Delsarte–Yudin bounds for 40 particles on the sphere S⁴ with the attractive–repulsive power law r⁴ − 2r³

N = 40 classical particles lie on the unit sphere in ℝ⁵, and r is the chord between two. The energy E sums r⁴ − 2r³ over all 780 pairs, and E₀ is its minimum. Particles may coincide.

Bounds are rounded outwards (lower ones down, upper ones up). Gaps and the slack on the trial come from the printed bounds.

Write r⁴ − 2r³ as f(t), with t = x·y = 1 − r²/2. The zonal polynomials of S⁴ are P₁ = t, P₂ = (5t² − 1)/4, P₃ = (7t³ − 3t)/4, P₄ = (21t⁴ − 14t² + 1)/8, P₅ = (33t⁵ − 30t³ + 5t)/8, … By the addition theorem, each structure factor S_k = 1 + (1/20) Σ_pairs P_k(t) is a sum of squares. For h = Σ c_k P_k,
E = 800 c₀ − 20 h(1) + Σ_pairs (f − h) + 20 Σ_(k≥1) c_k S_k,
so E₀ ≥ 800 c₀ − 20 h(1) if h ≤ f and c₁, c₂, … ≥ 0. Numerically f = −1.30 + 0.312 P₁ + 1.41 P₂ − 0.256 P₃ − 0.0827 P₄ − 0.0360 P₅ − 0.0185 P₆ + … The negative P₃ term rules out h = f.

Linear programs find h, and interval arithmetic proves h ≤ f. The dual optimum (uncertified) gives a particle w partners at each contact point t, and its first negative S_k shows the least degree worth trying next.
degree | t (w) with w ≥ 0.01 | f(t) | lower bound | next S_k ≤ −0.002 (k ≤ 20) | seconds
1 | −0.026 (39) | −1.668 | −1302 | S₂ = −8.7 | 0.04
2 | −0.2 (33.3), 1 (5.7) | −1.676, 0 | −1117.42 | – | 0.07

The best of 300 descents puts the particles on 6 sites, to within r = 0.02: 4 sites holding 7 and 2 sites holding 6. Pairs of sites lie at t = −0.222 (×1), −0.204 (×8), −0.190 (×6). Its S_k start 0.072, 0.027, 11, 8.7, 3.5, 6.5. Its verified energy gives −1117.42 ≤ E₀ ≤ −1116.38. Random positions average −1010.3, so the correlation energy (the amount that the upper bound saves) is 106.1. Relative to the correlation energy, the gap is 175% at degree 1 and 0.98% at 2.

A short certificate is exactly
h = −1.39681 + 0.2624 P₁ + 1.1344 P₂,
with h ≤ f proved on 20 subintervals. It has h(1) = −0.00001 against f(1) = 0, so E₀ ≥ −1117.45. Its slack on the trial is 1.07. From unrounded values, the S_k supply 94.0% of that, including S₁ (35.6%) and S₂ (58.4%). The table shares out the rest, assigning the trial's pairs to the nearest local minimum of f − h.
t | P₁, P₂ | f | h | pairs | share of slack
−0.2 | −0.2, −0.2 | −1.67613 | −1.67617 | 666 | 5.9%
1 | 1, 1 | 0 | −0.00001 | 114 | 0.1%

The same h gives E₀ ≥ −0.698405N² + 0.000005N for every N.
N | lower | trial's sites × occupancy | upper
38 | −1008.50 | 2×7 + 4×6 | −1007.42
39 | −1062.28 | 3×7 + 3×6 | −1061.07
40 | −1117.45 | 4×7 + 2×6 | −1116.38
41 | −1174.019 | 5×7 + 1×6 | −1173.345
42 | −1231.9863 | 6×7 | −1231.9540

Must particles come close? If all pairs have r ≥ r₀, h ≤ f is only needed there, and degree 20 gives E ≥ −1117.36 for r₀ = 0.02, E ≥ −1117.01 for r₀ = 0.05 and E ≥ −1115.87 for r₀ = 0.1. The last exceeds the upper bound, so every ground state has a pair with r < 0.1.